A sum of squares for the transverse-field Ising model on a triangular prism

Each site has a spin ½ with Pauli matrices X, Y, Z, and a string is a product of these. Enclose the lowest eigenvalue E₀ of
  (a) H = 4Z₁Z₂ + 4Z₁Z₃ + Z₁Z₄ + 4Z₂Z₃ + Z₂Z₅ + Z₃Z₆ + 4Z₄Z₅ + 4Z₄Z₆ + 4Z₅Z₆ − 4X₁ − 4X₂ − 4X₃ − 4X₄ − 4X₅ − 4X₆
  (b) H = Z₁Z₂ + Z₁Z₃ + Z₁Z₄ + Z₂Z₃ + Z₂Z₅ + Z₃Z₆ + Z₄Z₅ + Z₄Z₆ + Z₅Z₆ − X₁ − X₂ − X₃ − X₄ − X₅ − X₆

Bounds are rounded outwards (lower ones down, upper ones up). Unless stated otherwise, percentages come from the rounded numbers as printed.

(a) Giving each term its own lowest eigenvalue, E₀ ≥ −51. The aim is to write the energy as a constant plus squares A†A, whose means cannot be negative. H is unchanged by the site permutations (1 5 3 4 2 6) and (1 2)(4 5). Average the ground state over the group that these generate, and write ≃ between operators that then have equal means. Then H ≃ 24Z₁Z₂ + 3Z₁Z₄ − 24X₁. In A†A, two strings with real coefficients leave a cross term only if they commute, and a relative factor i reverses that. Take
  A₁ = 9 + Z₃Z₆ + Z₄Z₅ + 3Z₄Z₆ + Z₅Z₆ − 8X₆ + 2iZ₅Y₆
    A₁†A₁ = 161 + 18Z₃Z₆ + 24Z₄Z₅ + 56Z₄Z₆ + 56Z₅Z₆ − 140X₆ + 2Z₃Z₄Z₅Z₆ + 6Z₃Z₄ + 2Z₃Z₅ + 4Z₃Z₅X₆ − 4Z₄Z₅X₆ ≃ 161 + 18Z₁Z₄ + 136Z₁Z₂ − 140X₁ + 2Z₁Z₂Z₃Z₄ + 8Z₁Z₅ + 4X₁Z₂Z₄ − 4Z₁Z₂X₃
  A₂ = 2 + Z₁Z₃ + 2Z₂Z₃ − iY₁Z₃ − 2Z₂Z₄
    A₂†A₂ = 14 + 4Z₁Z₃ + 8Z₂Z₃ − 8Z₂Z₄ + 4Z₁Z₂ − 2X₁ − 4Z₁Z₂Z₃Z₄ − 8Z₃Z₄ ≃ 14 + 16Z₁Z₂ − 16Z₁Z₅ − 2X₁ − 4Z₁Z₂Z₃Z₄
Let W = 2A₁†A₁ + A₂†A₂, and compare it with the energy term by term:
operator | coefficient in W | in 12H
Z₁Z₂ | 2·136 + 16 = 288 | 288
Z₁Z₄ | 2·18 = 36 | 36
X₁ | 2·(−140) − 2 = −282 | −288
Z₁Z₂Z₃Z₄ | 2·2 − 4 = 0 | 0
Z₁Z₅ | 2·8 − 16 = 0 | 0
X₁Z₂Z₄ | 2·4 = 8 | 0
Z₁Z₂X₃ | 2·(−4) = −8 | 0
1 | 2·161 + 14 = 336 | 0
So 12H ≃ W − 336 − 6X₁ − 8X₁Z₂Z₄ + 8Z₁Z₂X₃. As ⟨W⟩ ≥ 0 and no string's mean exceeds 1 in size, E₀ ≥ (−336 − 6 − 8 − 8)/12 = −179/6 ≥ −29.8334.

For an upper bound, take these blocks side by side (unnormalized, with Z = 1 on ↑):
  |↑↑↑⟩ + 2|↑↑↓⟩ + 2|↑↓↑⟩ + 2|↑↓↓⟩ + 2|↓↑↑⟩ + 2|↓↑↓⟩ + 2|↓↓↑⟩ + |↓↓↓⟩ on sites 1, 2 and 3, with ⟨X₁⟩ = ⟨X₂⟩ = ⟨X₃⟩ = 12/13, ⟨Z₁⟩ = ⟨Z₂⟩ = ⟨Z₃⟩ = 0, ⟨Z₁Z₂⟩ = ⟨Z₁Z₃⟩ = ⟨Z₂Z₃⟩ = −3/13
  |↑↑↑⟩ + 2|↑↑↓⟩ + 2|↑↓↑⟩ + 2|↑↓↓⟩ + 2|↓↑↑⟩ + 2|↓↑↓⟩ + 2|↓↓↑⟩ + |↓↓↓⟩ on sites 4, 5 and 6, with ⟨X₄⟩ = ⟨X₅⟩ = ⟨X₆⟩ = 12/13, ⟨Z₄⟩ = ⟨Z₅⟩ = ⟨Z₆⟩ = 0, ⟨Z₄Z₅⟩ = ⟨Z₄Z₆⟩ = ⟨Z₅Z₆⟩ = −3/13
A term's mean is the product of its parts' means in the blocks. This gives ⟨H⟩ = 4·(−3/13) + 4·(−3/13) + 4·(−3/13) + 4·(−3/13) + 4·(−3/13) + 4·(−3/13) − 4·(12/13) − 4·(12/13) − 4·(12/13) − 4·(12/13) − 4·(12/13) − 4·(12/13) = −360/13 ≤ −27.6923.

Hence −29.8334 ≤ E₀ ≤ −27.6923, a gap of 7.7% of the trial energy's depth below the spectrum's mean (at 0). Numerically (uncertified) E₀ ≈ −27.9832, so the lower bound has 86% of the slack. Of the unrounded lower bound's slack in the ground state, in shares rounded to add up, the squares in turn hold 7%, 31%, and the leftover terms 62%.

(b) Term by term, E₀ ≥ −15. Average as before. Then H ≃ 6Z₁Z₂ + 3Z₁Z₄ − 6X₁. Take
  A₁ = 9 + 6Z₁Z₂ + 4Z₁Z₄ + 2Z₂Z₃ − 6X₁ − 2iY₁Z₂ + 2iY₁Z₃ + Z₂Z₄ − Z₃Z₄ − Z₁Z₅ − Z₁Z₆
    A₁†A₁ = 185 + 92Z₁Z₂ + 84Z₁Z₄ + 26Z₂Z₃ − 132X₁ + 62Z₂Z₄ − 14Z₃Z₄ − 18Z₁Z₅ − 18Z₁Z₆ + 40Z₁Z₃ + 4Z₁Z₂Z₃Z₄ − 12Z₂Z₅ − 12Z₂Z₆ − 28X₁Z₂Z₄ + 28X₁Z₃Z₄ − 8Z₄Z₅ − 8Z₄Z₆ − 4Z₁Z₂Z₃Z₅ − 4Z₁Z₂Z₃Z₆ + 4X₁Z₂Z₅ + 4X₁Z₂Z₆ − 4X₁Z₃Z₅ − 4X₁Z₃Z₆ − 2Z₁Z₂Z₄Z₅ − 2Z₁Z₂Z₄Z₆ + 2Z₁Z₃Z₄Z₅ + 2Z₁Z₃Z₄Z₆ + 2Z₅Z₆ ≃ 185 + 144Z₁Z₂ + 72Z₁Z₄ − 132X₁ − 4Z₁Z₂Z₃Z₄
Let W = A₁†A₁:
operator | in W | in 24H
Z₁Z₂ | 144 | 144
Z₁Z₄ | 72 | 72
X₁ | −132 | −144
Z₁Z₂Z₃Z₄ | −4 | 0
1 | 185 | 0
So 24H ≃ W − 185 − 12X₁ + 4Z₁Z₂Z₃Z₄. Thus E₀ ≥ (−185 − 12 − 4)/24 = −67/8 = −8.375.

For an upper bound, take these blocks side by side:
  2|↑↑⟩ + 3|↑↓⟩ + 3|↓↑⟩ + 2|↓↓⟩ on sites 1 and 4, with ⟨X₁⟩ = ⟨X₄⟩ = 12/13, ⟨Z₁⟩ = ⟨Z₄⟩ = 0, ⟨Z₁Z₄⟩ = −5/13
  2|↑↑⟩ + |↑↓⟩ + 7|↓↑⟩ + 2|↓↓⟩ on sites 2 and 3, with ⟨X₂⟩ = ⟨X₃⟩ = 16/29, ⟨Z₂⟩ = −24/29, ⟨Z₃⟩ = 24/29, ⟨Z₂Z₃⟩ = −21/29
  2|↑↑⟩ + 7|↑↓⟩ + |↓↑⟩ + 2|↓↓⟩ on sites 5 and 6, with ⟨X₅⟩ = ⟨X₆⟩ = 16/29, ⟨Z₅⟩ = 24/29, ⟨Z₆⟩ = −24/29, ⟨Z₅Z₆⟩ = −21/29
This gives ⟨H⟩ = −5/13 − 21/29 + (−24/29)·(24/29) + (24/29)·(−24/29) − 21/29 − 12/13 − 16/29 − 16/29 − 12/13 − 16/29 − 16/29 ≤ −7.2557.

Hence −8.375 ≤ E₀ ≤ −7.2557, a gap of 15% of the trial energy's depth below the spectrum's mean (at 0). Numerically E₀ ≈ −7.8742, so the upper bound has 55% of the slack.